A stack of three layers of electrons

Fermions with the Coulomb interaction fill parallel planes, each with density 1/(πr_s²) and a neutralizing background in that plane, with no tunnelling. In Hartree units, we bound the ground-state energy per particle, ε, for d = 2, 4 and 8.

Layer | Height z | Charge | r_s | Flavours | Principal masses
1 | 0 | −1 | 4 | 2 | 2, 8
2 | d | −1 | 4 | 4 | 1, 2
3 | 3d | −1 | 5 | 2 | 1, 4

Bounds on ε are rounded outwards (lower ones down, upper ones up). Gaps and the trial's gain come from the printed numbers.

A layer with ν flavours has kinetic energy at least t = 1/(ν m r_s²), and its Fermi sea has the exchange energy −8/(3π√ν r_s), with m the masses' geometric mean and exchange reduced by the ellipse. From above, each layer is independently a sea, a polarized sea or a crystal (a polarized determinant of Gaussians on a triangular lattice). Let x be its share of the particles.

Layer | Share x | t | Exchange | Best state | Kinetic | Potential
1 | 25/66 | 0.00781 | −0.146 | crystal | 0.0338 | −0.2436
2 | 25/66 | 0.01105 | −0.105 | crystal | 0.0590 | −0.2292
3 | 16/66 | 0.01000 | −0.117 | crystal | 0.0359 | −0.1887
So Σxt = 0.0096 and ε ≤ −0.180.

From below (Onsager, Lieb–Narnhofer), smear each charge of layer i, and its background, over a ball of radius Rᵢ, and let zᵢⱼ be the layers' distances. By Newton's theorem that can only lower repulsion. The smeared energy is positive, once the self-energies 3x/(5R) are added. A sheet's potential is −2πn|z|, so unsmearing the backgrounds costs xᵢ⟨|zᵢⱼ + h − h′| − zᵢⱼ⟩/r_s,j² for each ordered pair of layers, h and h′ being heights in their balls. Within a layer that's 18xR/(35r_s²). For hollow shells 3/5 and 18/35 become 1/2 and 2/3.

d = 2 | 1 | 2 | 3
R | 3.3 | 3.2 | 4.5
R/r_s | 0.83 | 0.80 | 0.90
self-energy | 0.0689 | 0.0710 | 0.0323
own background | 0.0402 | 0.0390 | 0.0224
The overlap 1–2 (3.3 + 3.2 > 2) costs 0.0172 and 2–3 (3.2 + 4.5 > 4) costs 0.0026. The remaining overlap 1–3 costs less than 0.0001. So ε ≥ 0.0096 − 0.1722 − 0.1016 − 0.0199, which certifies −0.285.

d = 4 | 1 | 2 | 3
R | 3.9 | 3.9 | 5.4
R/r_s | 0.98 | 0.98 | 1.1
self-energy | 0.0583 | 0.0583 | 0.0269
own background | 0.0475 | 0.0475 | 0.0269
The overlap 1–2 (3.9 + 3.9 > 4) costs 0.0042. The remaining overlap 2–3 costs less than 0.0001. So ε ≥ 0.0096 − 0.1435 − 0.1219 − 0.0043, which certifies −0.261.

d = 8 | 1 | 2 | 3
R | 4.3 | 4.3 | 5.4
R/r_s | 1.1 | 1.1 | 1.1
self-energy | 0.0529 | 0.0529 | 0.0269
own background | 0.0524 | 0.0524 | 0.0269
The overlap 1–2 costs less than 0.0001. So ε ≥ 0.0096 − 0.1327 − 0.1317 − 0.0001, which certifies −0.255.

ε ≥ | d = 2 | d = 4 | d = 8
equal shells | −0.301 (R = 2.8) | −0.274 (R = 3.2) | −0.267 (R = 3.6)
unequal shells | −0.298 | −0.271 | −0.266
unequal balls | −0.285 | −0.261 | −0.255
best gap/0.190, the trial's gain over Σxt | 55% | 43% | 39%